The best order of 5 unequal inverse-square repellers on a ring

5 classical particles move on a circle of radius 1: 2 of kind A (charge q = 1), 1 of kind B (charge q = 3) and 2 of kind C (charge q = 9). A pair at chord distance r adds qq′/r². Find the order in the ground state, and enclose its energy E₀.

Bounds, including the cost of other orders, are rounded outwards (lower ones down, upper ones up), and the closest rival's energy down and its slack up. Percentages come from the printed bounds.

Clusters first. Each pair is best off diametrically opposite, which gives AA 1 × 0.25, AB 2 × 0.75, AC 4 × 2.25, BC 2 × 6.75, CC 1 × 20.25. So E₀ ≥ 44.5. The sum of a triple's three such pair energies has the minimum (certified as below) AAB 2.250 (×1), AAC 5.693 (×2), ABC 11.722 (×4), ACC 28.540 (×2), BCC 43.013 (×1). Each pair lies in 3 triples, and dividing the total by 3 gives E₀ ≥ 53.53. The 5 clusters of 4, divided by 3, give 61.99.

In a fixed cyclic order a pair's angle θ stays between 0 and 2π, and with r = 2 sin(θ/2) its energy has a second derivative of at least (1/8)qq′. Under shifts δ with Σqδ = 0, the pairs' Taylor terms ½ × (1/8)qq′(δ − δ′)² add up to (23/16)Σqδ², as Σq = 23. So trial angles with net torques G (per radian) bound their whole order by E ≥ E_trial − Σ (4/23)G²/q. Take ABCAC at 0, 50, 140, 215, 290 degrees. For each later particle, a row gives the distance, the pair energy and the torque on that particle, each calculated from the angles.
A₁ | 0.845, 4.199, 9.005 | 1.879, 2.548, 0.927 | 1.907, 0.275, −0.087 | 1.147, 6.839, −9.767
B₂ | 1.414, 13.5, 13.5 | 1.983, 0.763, 0.1 | 1.732, 9, −5.196
C₃ | 1.218, 6.071, 7.912 | 1.932, 21.704, 5.816
A₄ | 1.218, 6.071, 7.912
particle | G | slack
A₁ | −0.078 | 0.0011
B₂ | 0.601 | 0.021
C₃ | 0.699 | 0.0094
A₄ | 0.013 | 2.9×10⁻⁵
C₅ | −1.235 | 0.029
The rows' pair energies sum to 13.861 + 23.263 + 27.775 + 6.071. The minimum for ABCAC is therefore in [70.909, 70.971].

trial for ABCAC | lower | upper | gap/E₀
equal spacing | 39 | 75 | 51%
equilibrium rounded to 5° | 70.909 | 70.971 | 0.087%
equilibrium rounded to 1° | 70.9487 | 70.9545 | 0.0082%
equilibrium rounded to 0.1° | 70.95302 | 70.95328 | 0.00037%
Measured from the final upper bound, the cluster bounds leave 37%, 25% and 13%.

The closest rival, AACBC, taken at 0, 37, 107, 199, 290, has the torques −0.101, 0.109, 0.277, −0.449, 0.164, so it can't go below its energy less its slack, 71.242 − 0.018 = 71.224. Certifying all 4 orders (up to rotation and reflection) at their equilibria, in interval arithmetic, took under 0.01 s.
rank | order | spacings, each to the nearest degree | E, at least
1 | ABCAC | 51, 90, 74, 74, 71 | 70.95324
2 | AACBC | 37, 70, 91, 91, 70 | 71.239
3 | ABACC | 50, 50, 70, 121, 70 | 72.03
4 | AABCC | 35, 48, 89, 120, 68 | 72.67
The first equilibrium's energy is at most 70.95325. So 70.95324 ≤ E₀ ≤ 70.95325, and the ground state is ABCAC. Any inequivalent order costs at least 0.28 more, about 0.39% of E₀.